SU(4) fermions at fillings 2/5, 2/3 and 4/3 of the lowest Landau level, with dipolar repulsion

Fermions with four degenerate flavours on the infinite plane are confined to the lowest Landau level, with ν particles per flux quantum. Lengths are in magnetic lengths. Parallel dipoles stand side by side in a frozen Gaussian transverse state with oscillator length 0.1. The net contact term is tuned to zero, and the rest falls as 1/r³. The pair potential is v(r) = (4/√π) ∫₀^∞ s² exp(−s²r²) ds/(1 + 0.02s²)^(3/2). We bound ε, the least interaction energy per particle less the uniform mean field, over all flavour states, in this projected model.

Bounds are rounded outwards: lower ones and their terms down, and upper ones (the trial states' energies) up. Gaps and percentages come from the printed numbers.

The guiding centres Rⱼ have a structure factor s = ⟨|Σⱼ exp(ik·Rⱼ)|²⟩/N ≥ 0, averaged over angles and without the mean density's peak. Write x = k² and [f] = ∫s f exp(−x/2) dx. A particle has on average aₘ = 2ν − 2(−1)ᵐ + [Lₘ] ≥ 0 partners of relative angular momentum m, with Laguerre's Lₘ(x). Swapping a pair's flavours gives −(−1)ᵐ, so the SU(4) generators' structure factor, also nonnegative, has moments [Lₘ]′ = 15/2 − (5/4)aₘ for even m and −15/2 + (3/4)aₘ for odd m. With U = v̂/(4π), ε = ε₀ + [U]/2, where ε₀ = −½∫U exp(−x/2) dx = −3.4342, rounded down. Since s ≥ 0, any W ≤ U has [W] ≤ [U], and any Y ≥ 0 has [Y] ≥ 0. A certificate is a W whose moment the constraints bound from below. Interval arithmetic proves each inequality for all x > 0.

ν = 2/5.
W = 3.4L₀ + 0.1L₁ = 3.5 − 0.1x ≤ U

x | 0.5 | 1 | 2 | 3.3 | 7 | 10 | 15
U | 3.655 | 3.527 | 3.356 | 3.199 | 2.905 | 2.740 | 2.531
W | 3.450 | 3.400 | 3.300 | 3.170 | 2.800 | 2.500 | 2.000

So [W] = 6.6 − 7ν + 3.4a₀ + 0.1a₁, and ε ≥ −3.4342 + 1.9000 = −1.5342.

ν = 2/3.
W = 3.32L₀ + 0.07L₁ = 3.39 − 0.07x ≤ U

x | 0.5 | 1 | 2 | 4 | 6 | 10 | 15
U | 3.655 | 3.527 | 3.356 | 3.131 | 2.972 | 2.740 | 2.531
W | 3.355 | 3.320 | 3.250 | 3.110 | 2.970 | 2.690 | 2.340

So [W] = 6.5 − 6.78ν + 3.32a₀ + 0.07a₁, and ε ≥ −3.4342 + 0.9900 = −2.4442.

ν = 4/3. No short certificate was found that gains much.

Upper bounds come from Hartree–Fock states with full flavours and one partly filled. Uniform occupation f of a flavour gives its particles fε₀.

State | ν = 2/5 | ν = 2/3 | ν = 4/3
uniform occupation | −1.373 | −2.289 | −2.86
stripes | −1.445 (period 3.8) | −2.325 (period 3.8) | −2.88 (period 3.8)
triangular Wigner crystal | −1.461 | −2.336 (of holes) | −2.88
triangular crystal of 2-particle bubbles | −1.423 | −2.309 (of holes) | −2.87

Optimized lower bounds follow, first from the pair constraints up to a given m, and last with one group of them left out.

Constraints | ν = 2/5 | ν = 2/3 | ν = 4/3 | Time
s ≥ 0 alone | −3.435 | −3.435 | −3.44 | –
m ≤ 1 | −1.517 | −2.444 | −3.44 | 0.03 s
m ≤ 3 | −1.511 | −2.444 | −3.44 | 0.04 s
m ≤ 5 | −1.511 | −2.443 | −3.44 | 0.04 s
m ≤ 7 | −1.511 | −2.443 | −3.44 | 0.05 s
m ≤ 11 | −1.511 | −2.443 | −3.44 | 0.1 s
m ≤ 15 | −1.511 | −2.443 | −3.44 | 0.1 s
m ≤ 19 | −1.511 | −2.443 | −3.44 | 0.2 s
m ≤ 18 without aₘ ≥ 0 | −3.435 | −3.435 | −3.44 | –
m ≤ 19 without the flavour channel | −1.511 | −2.443 | −3.44 | –

With gaps relative to the best trial energy:
At ν = 2/5, −1.511 ≤ ε ≤ −1.461 (3.4%); at maximal polarization, the pair constraints of the one partly filled flavour give ε ≥ −1.509.
At ν = 2/3, −2.443 ≤ ε ≤ −2.336 (4.6%); at maximal polarization, the pair constraints of the one partly filled flavour give ε ≥ −2.351.
At ν = 4/3, −3.44 ≤ ε ≤ −2.88 (19%); at maximal polarization, the pair constraints of the one partly filled flavour give ε ≥ −2.90.

The first amplitudes at the relaxations' optima are uncertified, and 0 means under 0.0005. They're left out for ν = 4/3.

m | 0 | 1 | 2 | 3 | 4 | 5 | 6 | 7
pseudopotential Vₘ | 3.58 | 0.186 | 0.0544 | 0.0275 | 0.0172 | 0.0121 | 0.00906 | 0.00713
ν = 2/5: aₘ with pair constraints | 0 | 0 | 0 | 0.07 | 5.83 | 0 | 0 | 0
in the best trial state | 0 | 0.58 | 0 | 2.01 | 0 | 2.11 | 0 | 1.28
ν = 2/3: aₘ with pair constraints | 0 | 0 | 4.56 | 1.26 | 0 | 0 | 0 | 1.57
in the best trial state | 0 | 2.14 | 0 | 2.70 | 0 | 3.04 | 0 | 2.76